A ladder of bounds on the lowest ¹A₁, ³A₁ and ³B₂ levels of LiHeH₂⁵⁺ (T shape, R = 1.25 bohr)

Two electrons move in the continuum around fixed nuclei: H(1), H(2) and Li are each a distance R from He, with H(1) and H(2) opposite and Li at right angles to them, where R = 1.25. In atomic units Ĥ = h₁ + h₂ + 1/r₁₂, with h = −∇²/2 − 2/r_He − 1/r_H(1) − 1/r_H(2) − 3/r_Li. Energies omit the nuclear repulsion, 2·2/1.25 + 6/1.25 + 2·3/1.768 + 1/2.5 ≈ 11.794. The point group is C2v, with He at (0, 0, −0.54), H(1) at (0, 1.25, −0.54), H(2) at (0, −1.25, −0.54) and Li at (0, 0, 0.71). In each of the sectors ¹A₁ (totally symmetric), ³A₁ and ³B₂ (transforming like y), the levels are E₀ ≤ E₁ ≤ …, with each multiplet counted once. Enclose E₀.

Bounds are rounded outwards (lower ones and ρ down, upper ones up). Percentage gaps come from the printed numbers.

The simplest bound unites the centres. With the hydrogen-like g_A = −∇²/2 − 7/r_A, h = (2/7)g_He + (1/7)g_H(1) + (1/7)g_H(2) + (3/7)g_Li, so dropping the repulsion and filling each g's shells gives at least −49 for singlets (1s²) and −30.625 for triplets (1s 2s). The states of h below −1.85 are counted by the eigenvalues above 1 of its Birman–Schwinger kernel. Expanding that in 1540 Sturmians, with a bound on the rest, shows that eigenvalue number 14 is at most 0.963, so there are only 13: 6×a₁ + 3×b₂ + 3×b₁ + a₂. Gaussian orbitals |i⟩ approximate those, and 3×a₁ + b₂ + 2×b₁ more allow for correlation. Bounds on their residuals prove h ≥ Σ eᵢ|i⟩⟨i| − 1.85(1 − P), where P projects on all 19. These are the main ones used below, with their radius about the centre of charge, their mean inverse distance from each kind of centre (which shows where they sit) and their e:

orbital | √⟨r²⟩ | ⟨1/r_He⟩ | ⟨1/r_H(1)⟩ | ⟨1/r_Li⟩ | e
1a₁ | 0.834 | 1.00 | 0.61 | 2.76 | −7.379
2a₁ | 0.929 | 2.04 | 0.78 | 1.19 | −5.570
1b₂ | 1.34 | 0.88 | 0.92 | 0.77 | −4.021
3a₁ | 1.7 | 0.84 | 0.78 | 0.69 | −3.201
4a₁ | 1.6 | 0.89 | 0.62 | 0.82 | −2.818
2b₂ | 1.7 | 0.65 | 0.68 | 0.80 | −2.731
5a₁ | 2.0 | 0.61 | 0.57 | 0.81 | −2.602
3b₂ | 2.6 | 0.53 | 0.50 | 0.49 | −2.053

¹A₁ has 9·10/2 (a₁⊗a₁) + 4·5/2 (b₂⊗b₂) + 5·6/2 (b₁⊗b₁) + 1·2/2 (a₂⊗a₂) = 71 configurations. ³A₁ has 9·8/2 (a₁⊗a₁) + 4·3/2 (b₂⊗b₂) + 5·4/2 (b₁⊗b₁) = 52 configurations. ³B₂ has 9·4 (a₁⊗b₂) + 5·1 (b₁⊗a₂) = 41 configurations. Without repulsion a configuration has its bare energy, the sum of its e. A state with an electron outside P is only known to lie above −7.379 − 1.85 = −9.229, a ceiling on every bound from these orbitals. Bazley's projection restores part of the repulsion: by Cauchy–Schwarz, 1/r₁₂ is at least the operator that is (Q r₁₂ Q)⁻¹ on a set Q of configurations and 0 elsewhere, so that replacement lowers every level.

Alone in Q, a configuration is lifted by 1/⟨r₁₂⟩, which is less than its true ⟨1/r₁₂⟩, while the others stay at their bare energies. The lowest few are:

sector | configuration | bare | ⟨r₁₂⟩ | bare + 1/⟨r₁₂⟩ | ⟨1/r₁₂⟩
¹A₁ | (1a₁)² | −7.379 − 7.379 = −14.758 | 0.8107 | −13.52 | 1.71
¹A₁ | 1a₁ 2a₁ | −7.379 − 5.570 = −12.949 | 1.129 | −12.06 | 1.26
¹A₁ | (2a₁)² | −5.570 − 5.570 = −11.140 | 1.106 | −10.24 | 1.27
¹A₁ | 1a₁ 3a₁ | −7.379 − 3.201 = −10.580 | 1.799 | −10.02 | 0.714
³A₁ | 1a₁ 2a₁ | −7.379 − 5.570 = −12.949 | 1.414 | −12.24 | 0.796
³A₁ | 1a₁ 3a₁ | −7.379 − 3.201 = −10.580 | 1.828 | −10.03 | 0.629
³A₁ | 1a₁ 4a₁ | −7.379 − 2.818 = −10.197 | 1.758 | −9.63 | 0.704
³A₁ | 1a₁ 5a₁ | −7.379 − 2.602 = −9.981 | 1.918 | −9.46 | 0.619
³B₂ | 1a₁ 1b₂ | −7.379 − 4.021 = −11.400 | 1.580 | −10.77 | 0.730
³B₂ | 1a₁ 2b₂ | −7.379 − 2.731 = −10.110 | 1.730 | −9.53 | 0.703
³B₂ | 2a₁ 1b₂ | −5.570 − 4.021 = −9.591 | 1.574 | −8.96 | 0.734
³B₂ | 1a₁ 3b₂ | −7.379 − 2.053 = −9.432 | 2.533 | −9.04 | 0.479

With Q made of all configurations of the lowest orbitals (16 s in all), each sector's first two levels are bounded as follows:

orbitals | size of Q in ¹A₁ | E₀ ≥ | E₁ ≥ | size of Q in ³A₁ | E₀ ≥ | E₁ ≥ | size of Q in ³B₂ | E₀ ≥ | E₁ ≥
1 | 1 | −13.525 | −12.949 | 0 | −12.949 | −10.580 | 0 | −11.400 | −10.110
2 | 3 | −13.482 | −11.964 | 1 | −12.242 | −10.580 | 0 | −11.400 | −10.110
3 | 4 | −13.480 | −11.962 | 1 | −12.242 | −10.580 | 2 | −10.767 | −10.110
4 | 5 | −13.476 | −11.962 | 1 | −12.242 | −10.580 | 2 | −10.767 | −10.110
6 | 12 | −13.457 | −11.929 | 6 | −12.219 | −10.030 | 4 | −10.760 | −10.110
9 | 21 | −13.438 | −11.908 | 12 | −12.214 | −10.025 | 10 | −10.747 | −9.510
13 | 34 | −13.435 | −11.906 | 21 | −12.212 | −10.021 | 21 | −10.733 | −9.509
16 | 53 | −13.402 | −11.859 | 37 | −12.195 | −9.999 | 35 | −10.724 | −9.475
19 | 71 | −13.353 | −11.826 | 52 | −12.187 | −9.993 | 41 | −10.722 | −9.472

For a normalized ψ of K symmetrized correlated Gaussians, λ = ⟨Ĥ⟩ is an upper bound and r = (Ĥ − λ)ψ is the residual. If λ < ρ ≤ E₁, then (Ĥ − E₀)(Ĥ − ρ) ≥ 0, which gives Temple's E₀ ≥ λ − ‖r‖²/(ρ − λ). Even with half its kinetic energy, h is certified to stay above −13.1. So with T the electrons' kinetic energy and any s > 0, Ĥ + c ≥ (T + s)/2 for c = 26.2 + s/2. Dividing the product by Ĥ + c discounts the residual's short wavelengths, and gives the weighted bound E₀ ≥ λ − μ(ρ + c)/(ρ − λ) for a certified μ ≥ 2⟨r|(T + s)⁻¹|r⟩. Both norms are rounded up far enough to cover the rounding of λ.

¹A₁ has ρ = −11.826, s = 5 and c = 28.7:

K | λ | ‖r‖² | μ | Temple's bound | weighted bound | seconds
4 | −13.072 | 26.1 | 0.294 | −34.1 | −17.054 | 0.3
8 | −13.203 | 16.9 | 0.0946 | −25.5 | −14.363 | 0.7
16 | −13.239 | 10.3 | 0.0242 | −20.53 | −13.528 | 1.4
32 | −13.2480 | 5.83 | 0.00449 | −17.35 | −13.3013 | 3.1
64 | −13.24964 | 2.11 | 0.000497 | −14.74 | −13.25554 | 8.2
128 | −13.249818 | 0.870 | 4.60×10⁻⁵ | −13.861 | −13.250364 | 25
256 | −13.2498334 | 0.359 | 5.00×10⁻⁶ | −13.502 | −13.2498927 | 87

In the last row ρ − λ = 1.4238334, so the weighted bound subtracts 5.00×10⁻⁶·16.874/1.4238334 ≤ 0.0000593.

³A₁ has ρ = −9.993, s = 5 and c = 28.7:

K | λ | ‖r‖² | μ | Temple's bound | weighted bound | seconds
4 | −12.052 | 22.4 | 0.197 | −23.0 | −13.842 | 0.2
8 | −12.130 | 14.7 | 0.0670 | −19.01 | −12.717 | 0.4
16 | −12.158 | 9.18 | 0.0176 | −16.40 | −12.311 | 1.0
32 | −12.1658 | 4.38 | 0.00333 | −14.19 | −12.1945 | 2.2
64 | −12.16706 | 1.75 | 0.000390 | −12.973 | −12.17042 | 6.2
128 | −12.167201 | 0.650 | 3.96×10⁻⁵ | −12.467 | −12.167542 | 21
256 | −12.1672142 | 0.328 | 5.37×10⁻⁶ | −12.319 | −12.1672605 | 81

In the last row ρ − λ = 2.1742142, so the weighted bound subtracts 5.37×10⁻⁶·18.707/2.1742142 ≤ 0.0000463.

³B₂ has ρ = −9.472, s = 5 and c = 28.7:

K | λ | ‖r‖² | μ | Temple's bound | weighted bound | seconds
4 | −10.562 | 16.6 | 0.165 | −25.8 | −13.473 | 0.2
8 | −10.657 | 11.5 | 0.0697 | −20.37 | −11.788 | 0.5
16 | −10.687 | 5.94 | 0.0175 | −15.58 | −10.964 | 1.1
32 | −10.6952 | 2.84 | 0.00371 | −13.02 | −10.7536 | 2.6
64 | −10.69677 | 1.57 | 0.000557 | −11.98 | −10.70552 | 7.1
128 | −10.69698 | 0.734 | 7.99×10⁻⁵ | −11.297 | −10.69824 | 24
256 | −10.697008 | 0.268 | 1.39×10⁻⁵ | −10.916 | −10.697227 | 90

In the last row ρ − λ = 1.225008, so the weighted bound subtracts 1.39×10⁻⁵·19.228/1.225008 ≤ 0.000219.

Here are the lower bounds together. In brackets is each one's gap to the best upper bound, relative to the ionization energy (the ion's ground energy, from a separate trial function, less this level's upper bound: −7.377 + 13.249 = 5.872 for ¹A₁, −7.377 + 12.167 = 4.790 for ³A₁, −7.377 + 10.697 = 3.320 for ³B₂).

method | ¹A₁ | ³A₁ | ³B₂
united centres | −49 (609%) | −30.625 (385%) | −30.625 (600%)
bare | −14.758 (26%) | −12.949 (16%) | −11.400 (21%)
Bazley, one configuration | −13.525 (4.7%) | −12.242 (1.6%) | −10.767 (2.1%)
Bazley, 19 orbitals | −13.353 (1.8%) | −12.187 (0.41%) | −10.722 (0.75%)
Temple | −13.502 (4.3%) | −12.319 (3.2%) | −10.916 (6.6%)
weighted | −13.2498927 (0.0010%) | −12.1672605 (0.00097%) | −10.697227 (0.0066%)
E₀ ∈ | [−13.2498927, −13.2498334] | [−12.1672605, −12.1672142] | [−10.697227, −10.697008]

³A₁ − ¹A₁ is in [1.0825729, 1.0826785], and the first row whose bound on ³A₁ proves that order is "bare". ³B₂ − ¹A₁ is in [2.5526064, 2.5528847], and the first row whose bound on ³B₂ proves that order is "bare". Adding at least 11.794 for the centres puts ¹A₁ above −1.456, at least 5.766 above separated ground-state Li⁺ + He²⁺ + H⁺ + H⁺ (at most −(3 − 5/16)² ≤ −7.222, by a screened 1s² trial function). Adding at least 11.794 for the centres puts ³A₁ above −0.374, at least 6.126 above separated ground-state Li²⁺ + He⁺ + H⁺ + H⁺ (−9/2 − 2 = −6.5). The lowest triplet is ³A₁, as the same methods give ³B₂ ≥ −10.697227, ³B₁ ≥ −10.213 and at least −9.229 in every other sector. The last trial functions have these means, which are not bounds (Σ runs over the electrons, and equivalent centres are averaged):

state | kinetic energy | r₁₂ | 1/r₁₂ | Σ1/r_He | Σ1/r_H(1) | Σ1/r_Li
¹A₁ | 6.610 | 1.02 | 1.310 | 2.314 | 1.282 | 4.659
³A₁ | 7.488 | 1.47 | 0.761 | 2.986 | 1.390 | 3.888
³B₂ | 5.767 | 1.70 | 0.671 | 1.836 | 1.555 | 3.452